The three lowest ¹Pᵉ levels of O⁶⁺, with the nucleus screened at κ = 0.06

Two electrons move in continuous space around a fixed nucleus of charge 8. In atomic units,
H = p₁²/2 + p₂²/2 − 8exp(−0.06r₁)/r₁ − 8exp(−0.06r₂)/r₂ + 1/r₁₂.
The ¹Pᵉ sector has L = 1, even parity and symmetry in the positions of 1 and 2. It has no s orbitals, so its continuum starts at E∞, the screened 2p energy of O⁷⁺. Enclose its lowest levels E₁ ≤ E₂ ≤ E₃, relative to the binding energies Bₖ = E∞ − Eₖ, taking the bound on E₄ from a homotopy.

Bounds and the final ranges are rounded outwards (lower ends down, upper ends up), but Ritz values along the path to the nearest. Gaps, shortfalls and margins come from the printed numbers, unless stated otherwise.

The start. Dropping 1/r₁₂ leaves H(0), two electrons in −8exp(−0.06r)/r. Counting nodes in interval arithmetic gives −7.528869603 ≤ E∞ ≤ −7.528869602. Every other orbital with l ≥ 1 lies above −3.1, and twice that exceeds E∞, so below E∞ one electron stays in 2p. Screening raises a level by between 0 and 0.48:
orbital | Coulomb | screened ≥ | Coulomb + 0.48
3p | −3.55556 | −3.09732 | −3.07556
4p | −2.00000 | −1.55902 | −1.52000
5p | −1.28000 | −0.85999 | −0.80000
6p | −0.88889 | −0.49295 | −0.40889
7p | −0.65306 | −0.28364 | −0.17306
8p | −0.50000 | −0.15893 | −0.02000
9p | −0.39506 | −0.08364 | 0.08494
Adding E∞, the lowest ¹Pᵉ levels of H(0) are at least −10.6262 (2p3p), −9.0879 (2p4p), −8.3889 (2p5p), −8.0219 (2p6p), −7.8126 (2p7p), −7.6878 (2p8p) and −7.6126 (2p9p).

The homotopy. H(t) = H(0) + t/r₁₂ increases with t, so a lower bound on a level holds for all later t. Each step picks a t at which level j is still under the known bound ρ on level j + 1, and bounds level j by Temple's inequality, Eⱼ ≥ ⟨H⟩ − σ²/(ρ − ⟨H⟩), for a function of 93 terms with variance σ². It starts from H(0)'s level 6, and rounds each bound down:
t | known | ⟨H(t)⟩ | σ² | new
0.955 | E₆ ≥ −7.6878 | −7.68908 | 2.22e-6 | E₅ ≥ −7.6909
1 | E₅ ≥ −7.6909 | −7.84271 | 4.26e-6 | E₄ ≥ −7.8428
So the index falls from 6 to 4, and that level's Ritz value at t = 1 is −7.8427.

The lowest Ritz values along the path, in the homotopy's space of 93 terms:
t | E₁ | E₂ | E₃ | E₄ | E₅
0 | −10.6262 | −9.0879 | −8.3888 | −8.0218 | −7.8125
0.25 | −10.4655 | −8.9873 | −8.3220 | −7.9750 | −7.7786
0.5 | −10.3073 | −8.8890 | −8.2569 | −7.9296 | −7.7458
0.75 | −10.1515 | −8.7927 | −8.1934 | −7.8855 | −7.7142
1 | −9.9981 | −8.6986 | −8.1316 | −7.8427 | −7.6837

Temple and Lehmann. Take the bound on E₄ as ρ = −7.8428. No level lies between E₃ and ρ, so (H − E₃)(H + 7.8428) ≥ 0. Any ψ with ⟨H⟩ < −7.8428 and variance σ² then gives E₃ ≥ ⟨H⟩ − σ²/(−7.8428 − ⟨H⟩). Temple's bound uses the third Rayleigh–Ritz function, and Lehmann's the function that maximizes the right-hand side, among
ψ = AP(Ω) exp(−4r₁ − 1.4r₂) + AP(Ω − 2) exp(−6r₁ − 6r₂) + (1 ↔ 2),
where wⱼ = xⱼ + iyⱼ, A = w₁z₂ − z₁w₂, and each P(n) is any polynomial of degree n in r₁, r₂, r₁₂ (absent for n < 0). The table gives the Ritz upper bound, that function's variance, the two lower bounds, and the gap from Lehmann to Ritz.
Ω | terms | Ritz | σ² | Temple | Lehmann | gap/B₃ | seconds
1 | 4 | −2.99 | 12.4 | – | – | – | 0.06
2 | 10 | −7.80 | 2.62 | – | – | – | 0.08
3 | 21 | −8.1315 | 0.00115 | −8.1355 | −8.1330 | 0.0025 | 0.3
4 | 38 | −8.13156 | 6.16e-4 | −8.1337 | −8.13178 | 3.7e-4 | 0.5
5 | 63 | −8.131610 | 9.94e-6 | −8.131645 | −8.131633 | 3.8e-5 | 1
6 | 97 | −8.1316107 | 2.29e-6 | −8.1316187 | −8.1316152 | 7.5e-6 | 2
7 | 142 | −8.13161078 | 4.11e-7 | −8.1316123 | −8.13161143 | 1.1e-6 | 4
Up to Ω = 2 the Ritz value exceeds −7.8428, so no lower bound is given. At Ω = 3, by the unrounded values, Lehmann gives up about 7.3e-5 in ⟨H⟩ to cut σ² from 0.00115 to 4.20e-4. Interval arithmetic certifies −8.13161143 ≤ E₃ ≤ −8.13161078, and the upper bound gives the scale B₃ ≈ 0.6027.

A certificate of 10 terms:
ψ = (1 − 2.714r₂ − 0.096r₁₂ + 1.777r₂² + 0.04234r₂r₁₂ + 0.01576r₁₂² − 0.33r₂³ − 0.006307r₂r₁₂² + 0.006358r₂⁴) A exp(−4r₁ − 1.4r₂) + (0.6563r₂r₁₂) A exp(−6r₁ − 6r₂) + (1 ↔ 2)
has ⟨H⟩ ≈ −8.13128 and σ² ≈ 4.42e-4. Subtracting 4.42e-4/0.28848 gives E₃ ≥ −8.1329, which is 0.0021 B₃ short of the upper bound. Refitting without each term in turn, with unrounded coefficients, multiplies the shortfall by 12, 18, 6.8, 15, 2.7, 2.6, 7.4, 4.2, 1.3, 1.6.

Uncertified moments of three trial functions for E₃, where a cusp is the mean logarithmic slope of ψ/A at contact:
function | Ritz, Ω = 3 | Lehmann, Ω = 3 | Ritz, Ω = 7
⟨r₁⟩ = ⟨r₂⟩ | 2.891 | 2.904 | 2.894
⟨r₁₂⟩ | 5.209 | 5.233 | 5.214
⟨1/r₁₂⟩ | 0.2435 | 0.2410 | 0.2438
cusp in r₁ (Kato's value: −4) | −3.996 | −4.000 | −4.000

Level 2. The lower bound on E₃, rounded down, now serves as ρ = −8.132, with
ψ = AP(Ω) exp(−4r₁ − 1.8r₂) + AP(Ω − 2) exp(−6r₁ − 6r₂) + (1 ↔ 2).
Ω | terms | Ritz | σ² | Temple | Lehmann | gap/B₂ | seconds
1 | 4 | −8.307 | 3.21 | −27 | −10.0 | 1.4 | 0.07
2 | 10 | −8.6985 | 0.00110 | −8.7005 | −8.6999 | 0.0012 | 0.1
3 | 21 | −8.69863 | 1.97e-4 | −8.69898 | −8.69881 | 1.5e-4 | 0.4
4 | 38 | −8.698642 | 1.92e-5 | −8.698676 | −8.698661 | 1.6e-5 | 0.6
5 | 63 | −8.69864236 | 4.58e-6 | −8.6986505 | −8.6986461 | 3.2e-6 | 1
6 | 97 | −8.69864242 | 8.30e-7 | −8.6986439 | −8.69864320 | 6.7e-7 | 3
So −8.69864320 ≤ E₂ ≤ −8.69864242, and the upper bound gives the scale B₂ ≈ 1.170.

A certificate of 9 terms:
ψ = (1 − 2.21r₂ − 0.0821r₁₂ + 0.871r₂² + 0.0563r₁r₂ + 0.0379r₂r₁₂ − 0.0705r₁r₁₂ − 0.025r₁r₂² + 0.0297r₁r₂r₁₂) A exp(−4r₁ − 1.8r₂) + (1 ↔ 2)
has ⟨H⟩ ≈ −8.69854 and σ² ≈ 7.32e-4. Subtracting 7.32e-4/0.56654 gives E₂ ≥ −8.6999, which is 0.0011 B₂ short of the upper bound. Refitted without each term in turn, the shortfall grows by factors of 220, 630, 5.8, 780, 1.4, 3.5, 1.5, 1.3, 1.4.

What mattered for E₂. With the space at Ω = 5 restricted in one way at a time, the unrounded bounds lie this far from the unrounded Ritz value at Ω = 6, in units of B₂:
restriction | terms | Ritz above | Lehmann below
full space | 63 | 5.1e-8 | 3.1e-6
without exp(−6r₁ − 6r₂) | 56 | 1.5e-7 | 6.2e-6
no r₁₂ in P | 25 | 4.1e-4 | 0.0038
even powers of r₁₂ in P | 39 | 2.6e-5 | 0.0011
P linear in r₁₂ | 42 | 2.9e-6 | 1.2e-4
P quadratic in r₁₂ | 53 | 1.1e-7 | 7.8e-6

Level 1. The lower bound on E₂, rounded down, now serves as ρ = −8.7, with
ψ = AP(Ω) exp(−4r₁ − 3r₂) + AP(Ω − 2) exp(−6r₁ − 6r₂) + (1 ↔ 2).
Ω | terms | Ritz | σ² | Temple | Lehmann | gap/B₁ | seconds
0 | 1 | −9.11 | 8.39 | −30 | −30 | 8.5 | 0.05
1 | 4 | −9.95 | 0.420 | −10.29 | −10.07 | 0.049 | 0.07
2 | 10 | −9.9962 | 0.0254 | −10.016 | −9.9999 | 0.0015 | 0.1
3 | 21 | −9.998102 | 9.08e-4 | −9.99881 | −9.998161 | 2.4e-5 | 0.4
4 | 38 | −9.9981380 | 1.45e-5 | −9.998150 | −9.9981393 | 5.3e-7 | 0.6
So −9.9981393 ≤ E₁ ≤ −9.9981380, and the upper bound gives the scale B₁ ≈ 2.469.

A certificate of 8 terms:
ψ = (r₂ + 1.02r₁ − 0.191r₁₂ − 0.513r₁r₂ + 0.236r₂r₁₂ − 0.0503r₁₂² + 0.395r₂³ + 0.0823r₁r₂r₁₂) A exp(−4r₁ − 3r₂) + (1 ↔ 2)
has ⟨H⟩ ≈ −9.996771 and σ² ≈ 0.00202. Subtracting 0.00202/1.296771 gives E₁ ≥ −9.99833, which is 7.8e-5 B₁ short of the upper bound. Refitted without each term in turn, the shortfall grows by factors of 220, 110, 2.5, 34, 4.4, 2.6, 350, 5.8.

Where the slack in E₁ is. By quadrature, each range of the larger distance holds these shares of the Ritz function's probability and variance:
max(r₁, r₂) | probability at Ω = 3 | σ² at Ω = 2 | σ² at Ω = 3
below 0.2 | < 0.1% | 0.9% | 3.5%
0.2 to 0.7 | 0.5% | 52.4% | 62.5%
0.7 to 2 | 71.0% | 31.4% | 21.2%
2 to 5 | 28.5% | 15.3% | 12.6%
above 5 | < 0.1% | < 0.1% | 0.2%

What the starting level buys:
start at t = 0 | steps in t | E₄ ≥ | margin over E₃'s upper bound, in B₃
E₄ ≥ −8.0219 | none | −8.0219 | 0.18
E₅ ≥ −7.8126 | 1 | −7.8429 | 0.48
E₆ ≥ −7.6878 | 0.955, 1 | −7.8428 | 0.48
E₇ ≥ −7.6126 | 0.775, 1, 1 | −7.8428 | 0.48

What follows. One unit of energy is about 27.211 eV, and the approximate values come from the lower ends. The last 2 columns show how far each lower bound falls short of the best upper one, divided by that level's scale.
k | Bₖ | ≈ Bₖ in eV | H(0) | Lehmann
1 | 2.4692683 to 2.4692697 | 67.2 | 0.25 | 5.3e-7
2 | 1.16977281 to 1.16977360 | 31.8 | 0.33 | 6.7e-7
3 | 0.60274117 to 0.60274183 | 16.4 | 0.43 | 1.1e-6
The fourth ¹Pᵉ level is bound by at most 0.32.